Proving the ground-state spin of a seven-site cluster with 11 bonds as the repulsion varies

The seven sites have one orbital each, and the 11 bonds are 1–2–3–4–5, 6–7, 1–3, 1–5, 1–7, 2–5, 2–6 and 4–6. The Hamiltonian is H = −t Σ hᵢⱼ + Σ εᵢnᵢ + U Σ nᵢ↑nᵢ↓, where hᵢⱼ = Σσ (c†ᵢσ cⱼσ + h.c.) hops along a bond. Here t = 1, so energies are in units of t. The site energy εᵢ is −1 on site 4, and 0 elsewhere.

E(S) is the finite model's lowest energy with four electrons and total spin S. Which spin is lowest at each point of 0.25 ≤ U ≤ 1.5?

Lower bounds are rounded down, intervals where the spin is proved are rounded inwards, and those that contain a crossing outwards. Percentages come from the printed intervals.

The one-electron levels are −3.417, −1.191, −0.805, 0, 0.135, 1.936 and 2.343, so four free electrons close a shell below a gap of 0.386. Values on a grid prove nothing in between, but each E is a minimum of functions linear in U, and so is concave. It therefore lies above the chord through any two lower bounds, between their points, and below the straight line ⟨H(U)⟩ of any one trial state, whose slope is that state's number of doubly occupied sites. The lower bounds below come from verified Cholesky factorizations (the numbers of multiplets are 196 for S = 0 and 210 for S = 1; 0.2 s in all), and the lines from the lowest state at each point, rounded upwards.

U | E(0) ≥ | line above E(0) | E(1) ≥ | line above E(1) | other spins ≥
0.25 | −8.9916 | −9.2107 + 0.8768U | −8.7266 | −8.8279 + 0.4056U | −5.4134
0.85 | −8.4995 | −9.1452 + 0.7599U | −8.4987 | −8.8004 + 0.3552U | −5.4134
1 | −8.3898 | −9.0309 + 0.6413U | −8.4463 | −8.7895 + 0.3434U | −5.4134
1.5 | −8.2014 | −8.7108 + 0.3397U | −8.2840 | −8.7438 + 0.3066U | −5.4134

The lines above E(0) from U = 0.25 and 0.85 meet at U ≈ 0.5603, at a height of −8.7194. The nearest rival chord, under E(1), is at −8.6087 there and clears both ends too, so S = 0 on that whole interval. Between U = 1 and 0.85, the chord under E(0) minus the line −8.7895 + 0.3434U above E(1) goes from 0.0563 to −0.00189, which gives S = 1 from 1 down to 0.855. The points were chosen one at a time, each near the middle of a long stretch that was still open. Using every interval's chords and the lines from its two ends, they decide this much:

point added | proved | share of the range left open
0.25 and 1.5 | S = 0 on (0.25, 0.75); S = 1 on (1.25, 1.5) | 40%
1 | S = 0 on (0.25, 0.78); S = 1 on (0.88, 1.5) | 8.0%
0.85 | S = 0 on (0.25, 0.8514); S = 1 on (0.8528, 1.5) | 0.11%

The singlet and the triplet cross somewhere in 0.8514 ≤ U ≤ 0.8528. At U = 0.85 their lines' slopes are 0.7599 and 0.3552, so raising U favours the triplet.